Grand potential of free fermions on a two-dimensional net with coordination 6 and 7 at T = 1/2

The infinite net has sites A, B and C in each cell (r₁,r₂). The bonds are A–A(0,1), A–B, A–B(−1,0), A–C, A–C(0,−1), A–C(−1,−1), B–B(0,1), B–C, B–C(1,0), B–C(0,−1) and their translates, where a bare letter means cell 0. Spinless fermions hop with the one-particle matrix h, whose elements are −1 on every bond, at zero chemical potential. With Boltzmann's constant 1, bound W = −T ln 2 − Ω, where Ω is the grand potential per site.

Bounds are rounded outwards (lower ones down, upper ones up), and the gaps between them come from the printed numbers.

Over h's eigenvalues ε, Ω = ⟨ε⟩/2 − T⟨ln 2cosh(ε/2T)⟩. So W is the mean of g(x) = (1/2) ln cosh(√x) over the spectrum of x = h². As a sum of T ln(1 + x/ν²) over Matsubara frequencies ν, g has derivatives of alternating sign. The largest absolute row sum of h is 7, so x ≤ 49.

Summing the squares in a row of hᵏ gives the diagonal of h²ᵏ.
At A and B, h²: 7×1² = 7; h⁴: 7² + 4² + 3×3² + 7×2² + 12×1² = 132; h⁶: 2×21² + 3×19² + 17² + 16² + 12² + 2×9² + 2×8² + 3×7² + 7×6² + 6×5² + 4² + 4×3² + 8×2² + 7×1² = 3584.
At C, h²: 6×1² = 6; h⁴: 6² + 2×3² + 10×2² + 10×1² = 104; h⁶: 2×19² + 2×17² + 2×16² + 12² + 2×10² + 4×7² + 6×6² + 6×5² + 2×4² + 6×3² + 6×2² + 8×1² = 2836.

For k = 0, 1, …, the moments mₖ = ⟨xᵏ⟩ begin 1, 20/3, 368/3, 10004/3, 324424/3, 3828600, 427309052/3, 16403854480/3. The means of (49 − x)xᵏ begin 127/3, 204, 2676, 165772/3, 4410976/3, 135495148/3.

A Gauss, Radau or Lobatto rule replaces the spectrum by a few weighted nodes with the same moments up to order K, fixing none, one or both ends of x's range as nodes. The others are the roots of a polynomial that is orthogonal under the weight which vanishes at those ends. The rule integrates a Hermite interpolant of g, whose remainder has one sign, so rules with a node at 0 give lower bounds and the others upper bounds.
K = 1: Lobatto gives (127/147) g(0) + (20/147) g(49), so W ≥ 0.429.
   Gauss gives g(20/3), so W ≤ 0.948.
K = 2: Radau gives (44/69) g(0) + (25/69) g(92/5), so W ≥ 0.651.
   Radau gives 0.9582 g(612/127) + 0.04182 g(49) ≈ 0.726 + 0.132, so W ≤ 0.858.
K = 3: Lobatto gives 0.5466 g(0) + 0.433404 g(223/17) + 0.02003 g(49) ≈ 0 + 0.63481 + 0.06316, so W ≥ 0.697.
   Gauss, from the roots of 176x² − 5663x + 16164, gives 0.8645 g(3.166) + 0.1355 g(29.01) ≈ 0.482 + 0.318, so W ≤ 0.800.
K = 4: Radau, from the roots of 4041x² − 175438x + 1206751, gives 0.44157 g(0) + 0.48685 g(8.570) + 0.071580 g(34.84) ≈ 0 + 0.545 + 0.186, so W ≥ 0.731.
   Radau, from the roots of 161253x² − 4034977x + 9250920, gives 0.8078 g(2.553) + 0.1815 g(22.47) + 0.01073 g(49) ≈ 0.382 + 0.367 + 0.034, so W ≤ 0.783.
K = 5: Lobatto, from the roots of 330390x² − 12220533x + 70812137, gives 0.4003 g(0) + 0.5005 g(7.194) + 0.093446 g(29.795) + 0.005752 g(49) ≈ 0 + 0.4989 + 0.2227 + 0.0181, so W ≥ 0.739.
   Gauss, from the roots of 1598581x³ − 86498086x² + 1027478130x − 1570157092, gives 0.7041 g(1.789) + 0.24831 g(14.533) + 0.04760 g(37.79) ≈ 0.2503 + 0.3873 + 0.1298, so W ≤ 0.768.

Gaps are relative to the last row's midpoint, W ≈ 0.754, and some odd K are skipped.
K | W ≥ | W ≤ | gap/W
6 | 0.747 | 0.763 | 2.1%
7 | 0.7499 | 0.7584 | 1.1%
8 | 0.7521 | 0.7570 | 0.65%
10 | 0.7536 | 0.7553 | 0.23%
12 | 0.75420 | 0.75474 | 0.072%
14 | 0.75436 | 0.75455 | 0.025%
16 | 0.754421 | 0.754486 | 0.0086%
18 | 0.754441 | 0.754464 | 0.0031%
20 | 0.7544479 | 0.7544562 | 0.0011%
These rules and 20 exact moments took 0.3 s. The high-temperature series begins 5/3 − 46/9 + 5002/135 − 689401/1890 ≈ −331.2, with growing terms. Over a range of T, K = 8 gives:
T | W ≥ | W ≤
2 | 0.359788 | 0.359789
1 | 0.56567 | 0.56581
1/2 | 0.7521 | 0.7570
1/4 | 0.871 | 0.897
1/8 | 0.933 | 0.981

Now reverse the hopping's sign on the B–C(0,−1) bonds.
At A and B, h²: 7×1² = 7; h⁴: 7² + 4² + 2×3² + 4×2² + 13×1² = 112; h⁶: 21² + 4×17² + 15² + 8² + 3×7² + 2×6² + 4×5² + 4² + 5×3² + 9×2² + 10×1² = 2312.
At C, h²: 6×1² = 6; h⁴: 6² + 2×3² + 4×2² + 10×1² = 80; h⁶: 2×17² + 2×15² + 4×8² + 4×5² + 2×4² + 8×3² + 4×2² + 12×1² = 1516.
The moments become 1, 20/3, 304/3, 6140/3, 140872/3, 1153560, …, first differing at m₂. With the same K for both models, it takes K = 5 to prove that this lowers Ω, by W ≥ 0.771 against the old bound, W ≤ 0.768.